A parabolic quantum dot with Rashba coupling in a magnetic field

An electron in the continuum plane has H = ½π² + ½r² + ½(σ_xπ_y − σ_yπ_x) + ½σ_z, with π = p + 0.75(−y, x) for a field B = 1.5, Pauli matrices σ and ħ = m = e = 1. Enclose E, the lowest level with J = L_z + σ_z/2 = 3/2.

Bounds, including intermediate ones, are rounded outwards (lower ones down, upper ones up). Relative gaps and percentages come from the printed numbers.

The Fock–Darwin frequencies are Ω = √(1 + 0.5625) = 1.25 and Ω ± B/2 = 2 and 0.5. With n₊ and n₋ circular quanta, L_z = n₊ − n₋ and the energy is 1.25 + 2n₊ + ½n₋ + ½σ_z. The coupling raises n₊ while turning ↑ to ↓, with the squared element (0.5·2)²(n₊ + 1)/1.25 = 0.8(n₊ + 1), and raises n₋ while turning ↓ to ↑, with 0.05(n₋ + 1). The sector is a chain with energies aᵢ and bonds bᵢ from i to i + 1:
i | n₊, n₋, spin | aᵢ | bᵢ²
0 | 1, 0, ↑ | 3.75 | 1.6
1 | 2, 0, ↓ | 4.75 | 0.05
2 | 2, 1, ↑ | 6.25 | 2.4
3 | 3, 1, ↓ | 7.25 | 0.1
4 | 3, 2, ↑ | 8.75 | 3.2
5 | 4, 2, ↓ | 9.75 | 0.15
6 | 4, 3, ↑ | 11.25 | 4
7 | 5, 3, ↓ | 12.25 | 0.2

Read as a gauge field, the coupling costs 0.25, and the diamagnetic inequality gives H ≥ 1 − 0.25 − 0.5 = 0.25. Completing a square on each mode instead leaves 1.25 + 0.5 − 0.4 for ↑ and 1.25 − 0.5 − 0.1 for ↓, so H ≥ 0.65.

Cutting the chain gives upper bounds. For lower bounds, Cauchy–Schwarz trades each bond b of the tail for shifts −w and −b²/w of its two sites. If the tail then stays above ε, there are at most as many levels below ε as negative pivots dᵢ = aᵢ − ε − bᵢ²/dᵢ₊₁.

Keep 3 sites, with w alternating between 0.56 and 0.02 from b₂ on. Site 3 becomes 7.25 − 0.02 − 2.4/0.56 ≥ 2.94428, and site 4 becomes 8.75 − 0.56 − 0.1/0.02 ≥ 3.19000. Every two sites these rise by 1.1 and 0. At ε = 2.88419:
  d₂ = 3.36581 − 0.56 ≈ 2.80581
  d₁ = 1.86581 − 0.05/2.80581 ≈ 1.8479898
  d₀ = 0.86581 − 1.6/1.8479898 ≈ 0.0000044
With no negative pivots, E ≥ 2.88419. The plain cut at ε = 2.88514 has
  d₂ = 3.36486
  d₁ = 1.86486 − 0.05/3.36486 ≈ 1.8500005
  d₀ = 0.86486 − 1.6/1.8500005 ≈ −0.0000046
With one negative pivot, E ≤ 2.88514.

Keep 6 sites, with w alternating between 0.02 and 0.43 from b₅ on. Site 6 becomes 11.25 − 0.43 − 0.15/0.02 ≥ 3.3200000000, and site 7 becomes 12.25 − 0.02 − 4/0.43 ≥ 2.9276744186. Every two sites these rise by 0 and 0.64. At ε = 2.8842089593:
  d₅ = 6.8657910407 − 0.02 ≈ 6.845791
  d₄ = 5.8657910407 − 3.2/6.845791 ≈ 5.3983505
  d₃ = 4.3657910407 − 0.1/5.3983505 ≈ 4.347266864
  d₂ = 3.3657910407 − 2.4/4.347266864 ≈ 2.813720033
  d₁ = 1.8657910407 − 0.05/2.813720033 ≈ 1.84802097139
  d₀ = 0.8657910407 − 1.6/1.84802097139 ≈ 0.000000000030
With no negative pivots, E ≥ 2.8842089593. The plain cut at ε = 2.8842089606 has
  d₅ = 6.8657910394
  d₄ = 5.8657910394 − 3.2/6.865791 ≈ 5.3997122
  d₃ = 4.3657910394 − 0.1/5.3997122 ≈ 4.347271534
  d₂ = 3.3657910394 − 2.4/4.347271534 ≈ 2.8137206244
  d₁ = 1.8657910394 − 0.05/2.8137206244 ≈ 1.84802097383
  d₀ = 0.8657910394 − 1.6/1.84802097383 ≈ −0.00000000013
With one negative pivot, E ≤ 2.8842089606.

In exact arithmetic, with gaps relative to the oscillator energy 1.25:
sites | first w | lower | upper | relative gap | seconds
1 | 0.87 | 2.87 | 3.76 | 0.71 | 0.04
2 | 0.02 | 2.8834 | 2.8899 | 0.0052 | 0.04
3 | 0.56 | 2.88419 | 2.88514 | 7.6e-4 | 0.04
4 | 0.02 | 2.8842085 | 2.8842137 | 4.2e-6 | 0.05
5 | 0.47 | 2.88420895 | 2.88420934 | 3.1e-7 | 0.05
6 | 0.02 | 2.8842089593 | 2.8842089606 | 1.0e-9 | 0.04

The eigenstate's weights on sites 0 to 5 are about 0.6794, 0.3183, 0.0020, 2.6e-4, 8.8e-7 and 6.0e-8 (uncertified). They give ⟨σ_z⟩ ≈ 0.363. Second-order perturbation theory from site 0 gives 3.75 − 1.6/1 ≈ 2.150, which is below the best lower bound by 59% of 1.25.

The lowest level at six values of J:
J | without the coupling | lower | upper
3/2 | 3.75 | 2.88420 | 2.88421
1/2 | 1.75 | 1.22040 | 1.22041
−1/2 | 0.75 | 0.70910 | 0.70911
−3/2 | 1.25 | 1.17088 | 1.17089
−5/2 | 1.75 | 1.63487 | 1.63488
−7/2 | 2.25 | 2.10071 | 2.10072
Of these, J = −1/2 is the lowest. Any other J has n₊ ≥ 2 or n₋ ≥ 4, so its quanta carry at least 2. Completing squares with a share 0.3 of that energy absorbs the coupling, and leaves at least 1.25 + 0.7·2 + min(0.5 − 0.4/0.3, −0.5 − 0.1/0.3) ≥ 1.816, so J = −1/2 is the ground state.